N-representability conditions beyond T1 and T2: 8 electrons in 6 orbitals of isodiazene with its N1–H4 bond stretched to 1.70 Å

Isodiazene (H₂N₂, SMILES [NH2+]=[N-], with its heavy atoms numbered from the left), with its N1–H4 bond stretched from 1.06 to 1.70 Å. It lies in the xy plane. Bond lengths in Å: N1–N2 1.19. We keep 8 electrons in 6 atom-centred combinations of RHF/6-31G orbitals, and freeze the other 8. They are 1 = sp(N1→H4), 2 = s(H4), 3 = sp(N2), 4 = pz(N1), 5 = pz(N2), 6 = p(N2).

H = Σ h_pq E_pq + ½ Σ (pq|rs)(E_pq E_rs − δ_qr E_ps), where E_pq = a_p†a_q + b_p†b_q, and a and b annihilate up and down electrons. Our bounds are for this finite model, defined by these rounded integrals, with h_pq = h_qp, (pq|rs) = (qp|rs) = (rs|pq) and all others zero. Repulsion integrals under 2 were replaced by their mean field. All energies are in millihartree.
h11 = −3442, h22 = −2121, h33 = −3831, h44 = −3381, h55 = −3699, h66 = −3643, h12 = −69, h13 = 29, h16 = −162, h23 = −21, h26 = −35, h36 = −2, h45 = −107
(11|11) = 742, (11|22) = 340, (11|33) = 310, (11|44) = 653, (11|55) = 357, (11|66) = 360, (22|22) = 638, (22|33) = 185, (22|44) = 298, (22|55) = 202, (22|66) = 206, (33|33) = 759, (33|44) = 319, (33|55) = 672, (33|66) = 652, (44|44) = 726, (44|55) = 375, (44|66) = 362, (55|55) = 746, (55|66) = 649, (66|66) = 700
(12|12) = 10, (13|13) = 2, (14|14) = 43, (16|16) = 5, (24|24) = 2, (34|34) = 2, (35|35) = 114, (36|36) = 110, (45|45) = 5, (56|56) = 37
(11|12) = −27, (11|13) = 3, (11|16) = −8, (11|23) = −3, (11|26) = 5, (11|45) = −14, (22|12) = −15, (22|16) = −6, (22|23) = −6, (22|26) = 14, (22|36) = 9, (22|45) = −2, (33|12) = −6, (33|23) = 4, (33|26) = 9, (33|36) = −7, (33|45) = −19, (44|12) = −24, (44|13) = 4, (44|16) = −3, (44|23) = −2, (44|26) = 4, (44|36) = −3, (44|45) = −14, (55|12) = −8, (55|13) = −2, (55|16) = 6, (55|23) = 3, (55|26) = 10, (55|36) = −2, (55|45) = −14, (66|12) = −7, (66|13) = −3, (66|16) = 7, (66|23) = 3, (66|26) = 10, (66|45) = −12
(12|26) = −2, (12|45) = 2, (13|36) = −5, (14|15) = −2, (14|24) = −3, (14|34) = −2, (14|35) = 2, (14|56) = 4, (15|35) = −5, (16|36) = −5, (16|45) = 3, (25|35) = 2, (26|36) = 3, (34|35) = −9

We want a narrow window on the energy E of the lowest singlet. What should we reach for if even the three-index conditions T1 and T2 aren't enough? The variational 2-RDM (two-electron reduced density matrix) lower bound, or bootstrap, is a semidefinite program. Its unknowns are the one- and two-body moments (expectation values), and it minimizes ⟨H⟩ under conditions that the true state meets. The moments that it finds, the minimizer, need not be those of any state. They can be taken real, and averaged over spin rotations and the changes of orbitals' signs that leave H unchanged. We start with the sum rules ⟨N⟩ = 8, ⟨E_pq N⟩ = 8⟨E_pq⟩ and ⟨S²⟩ = 0, and with ⟨O†O⟩ ≥ 0 for every O that removes two electrons (the P condition), adds two (Q) or moves one (G). Once we have added the three-index conditions, we set a target for the gap. At each step we try several further conditions, and keep the cheapest that meets the target, or else the cheapest that gains at least half as much as the best.

For orbital 1, say, n1 = E11, m1 = 2 − n1, q1 = n1 − 1, and S1 is its spin. A configuration lists the number of electrons in each orbital. The upper bound comes from a trial state, here the lowest singlet eigenvector, at −16262.374. Its main configurations, with their weights rounded down, are 212111 27.1%, 112112 18.1%, 112202 16.0%, 122111 7.0%, 212201 6.5%, 212021 5.3%. Numbers are computed in floating point unless they are called proved. Proved bounds are rounded outwards. Unproved energies and gains can be off by 1 in their last digit, as we round them so that they add up. Working uses the printed numbers, an expectation value given without working uses the unrounded moments, and a 0 may be a small number rounded.

P, Q and G give −16269.304, which leaves a gap of 6.930. We show a few of the moments, rounded, in units of 10⁻⁴. We mostly pick ones that differ a lot from the trial state's.
moment | meaning | trial state | minimizer
S1·S4 | spin correlation of sp(N1→H4) and pz(N1) | 111 | 209
S2·S4 | spin correlation of s(H4) and pz(N1) | 110 | 218
S2·S5 | spin correlation of s(H4) and pz(N2) | −126 | −286
S4·S6 | spin correlation of pz(N1) and p(N2) | −241 | −486
S5·S6 | spin correlation of pz(N2) and p(N2) | 219 | 432
E41² | a pair from sp(N1→H4) to pz(N1) | −83 | −157
E61E54 | electrons from sp(N1→H4) to p(N2) and from pz(N1) to pz(N2) | 3345 | 3068
Against the trial state, the minimizer changes the terms of H that move no electrons by −15.78. Among the others, it saves most on moving a pair from sp(N1→H4) to pz(N1) (−0.32), then two electrons from sp(N1→H4) and pz(N1) to pz(N2) and p(N2) (−0.17), then a pair from sp(N2) to pz(N2) (−0.16).

Erdahl's T1 condition is ⟨O†O + OO†⟩ ≥ 0 for any sum O of products of three annihilators. The three-body terms cancel. T2 is like T1, but for products of a creator followed by two annihilators. The negative eigenvalues of the whole T1 matrix, over spin orbitals, add up to −859 in those units, with most weight on products of the orbitals 445 (8%), 226 (7%), 122 (7%) and 455 (6%). Those of T2 add up to −7177, led by 5†45 (3%), 4†45 (3%), 6†45 (2%) and 6†25 (2%).

T2′ extends T2 by letting each of its two squares add its own single annihilators, on any of the same orbitals, to O.
Adding all of T1, which costs 2695, leaves 4.841. Adding all of T2′ as well, which costs 30201, leaves 0.899.

Step 1. Together they give −16263.273, which leaves a gap of 0.899. We set a target of 0.1.
moment | meaning | trial state | minimizer
q1q4 | excess electrons in sp(N1→H4) times excess electrons in pz(N1) | 136 | 81
q1q5 | excess electrons in sp(N1→H4) times excess electrons in pz(N2) | −124 | −70
S2·S4 | spin correlation of s(H4) and pz(N1) | 110 | 95
E41² | a pair from sp(N1→H4) to pz(N1) | −83 | −89
E63² | a pair from sp(N2) to p(N2) | 10 | 7
Against the trial state, the minimizer changes the terms of H that move no electrons by −2.82. Among the others, it saves most on moving a pair from sp(N2) to p(N2) (−0.04), then a pair from sp(N1→H4) to pz(N1) (−0.03), then two electrons from sp(N1→H4) and pz(N1) to pz(N2) and p(N2) (−0.02).

We can ask that a few orbitals have a positive reduced density matrix, with only the electron numbers and spins that the other orbitals can complete. Its higher moments are new unknowns, shared with any other condition on those orbitals.
A condition's cost is its number of Lagrange multipliers: one for an equation or inequality, and r(r + 1)/2 for each spin block with r rows, which makes 2034 for P, Q and G. Its least eigenvalue is that of its matrix at the current minimizer, in the moments' units, with a row for each distinct product of operators. Its gain is the rise in the bound when we add it and solve again. A density matrix has a row for each allowed state. Higher moments are chosen to make the least eigenvalue as large as possible, even where kept conditions share them.
To search for good orbitals for a type and size of condition, we find its least eigenvalue on up to 20 sets, and try those where it is lowest.
condition | cost | least eigenvalue | gain
density matrix of {4,5,6} | 91 | −0.51 | 0.027
density matrix of {1,2,4,5} | 507 | −0.85 | 0.576
density matrix of {1,4,5,6} | 507 | −1.1 | 0.607
density matrix of {2,4,5,6} | 507 | −1.0 | 0.409
density matrices of all triples | 1820 | −0.90 | 0.154
We keep the density matrix of {1,4,5,6}, and the gap falls to 0.292.

Step 2.
moment | meaning | trial state | minimizer
m3 | holes in sp(N2) | 171 | 179
q1q5 | excess electrons in sp(N1→H4) times excess electrons in pz(N2) | −124 | −110
S2·S3 | spin correlation of s(H4) and sp(N2) | −39 | −42
E13 | an electron from sp(N2) to sp(N1→H4) | −657 | −671
E23 | an electron from sp(N2) to s(H4) | 760 | 776

The Brillouin conditions are ⟨[H, E_pq]⟩ = 0, which holds in any eigenstate.
condition | cost | least eigenvalue | gain
Brillouin conditions | 15 | – | 0.018
density matrix of {1,2,6} | 91 | −0.01 | 0.000
density matrix of {1,2,3,6} | 507 | −0.02 | 0.007
density matrix of {1,2,4,5} | 507 | −0.19 | 0.101
density matrix of {1,2,4,6} | 507 | −0.07 | 0.050
We keep the density matrix of {1,2,4,5}, and the gap falls to 0.191.

Step 3. The unit is now 10⁻⁵.
moment | meaning | trial state | minimizer
q2m3 | excess electrons in s(H4) times holes in sp(N2) | 420 | 478
q2q5 | excess electrons in s(H4) times excess electrons in pz(N2) | −1062 | −966
S2·S4 | spin correlation of s(H4) and pz(N1) | 1105 | 1076
E13 | an electron from sp(N2) to sp(N1→H4) | −6575 | −6659
E23 | an electron from sp(N2) to s(H4) | 7603 | 7730

condition | cost | least eigenvalue | gain
density matrix of {2,3,6} | 91 | 0.02 | 0.000
density matrix of {1,2,4,6} | 507 | −0.33 | 0.061
density matrix of {1,3,5,6} | 507 | −0.19 | 0.014
density matrix of {2,3,5,6} | 507 | −0.18 | 0.016
The last addition has raised the gain of the density matrix of {1,2,4,6} from 0.050 to 0.061. We keep the density matrix of {1,2,4,6}, and the gap falls to 0.130.

Step 4.
moment | meaning | trial state | minimizer
q5 | excess electrons in pz(N2) | −22192 | −22131
q2m3 | excess electrons in s(H4) times holes in sp(N2) | 420 | 461
q2q5 | excess electrons in s(H4) times excess electrons in pz(N2) | −1062 | −1003
E13 | an electron from sp(N2) to sp(N1→H4) | −6575 | −6622
E23 | an electron from sp(N2) to s(H4) | 7603 | 7676
Against the trial state, the minimizer changes the terms of H that move no electrons by −0.183. Among the others, it saves most on moving an electron from sp(N2) to s(H4) (−0.043), then an electron from sp(N2) to sp(N1→H4) (−0.041), then a pair from sp(N2) to p(N2) (−0.027).

condition | cost | least eigenvalue | gain
density matrix of {2,3,6} | 91 | 0.05 | 0.000
density matrix of {1,2,3,5} | 507 | −0.17 | 0.019
density matrix of {1,2,3,6} | 507 | −0.17 | 0.015
density matrix of {1,3,4,5} | 507 | −0.16 | 0.007
density matrix of {2,3,5,6} | 507 | −0.09 | 0.018
We keep the density matrix of {1,2,3,5}, and the gap falls to 0.111.

We stop here, at our limit of four steps.

These four additions cost 2028, and fall short of the target. Leaving out each addition in turn would lose 0.049, 0.118, 0.061 and 0.019. With our additions but without T2′, the gap would be 0.450.

For the conditions that we kept, the Lagrange multipliers write H as a constant plus terms with nonnegative expectation values (a sum-of-squares certificate, too long to print). Rounding them and the trial state, checking in exact arithmetic and rounding the result outwards proves −16262.486 ≤ E ≤ −16262.374.
Evaluating the certificate in the trial state shows where the remaining gap is, rounded so as to add up: 0.004 in Q, 0.057 in all of T2′, 0.012 in the density matrix of {1,4,5,6}, 0.023 in the density matrix of {1,2,4,5}, 0.011 in the density matrix of {1,2,4,6} and 0.004 in the density matrix of {1,2,3,5}. The other conditions have under 0.001 each.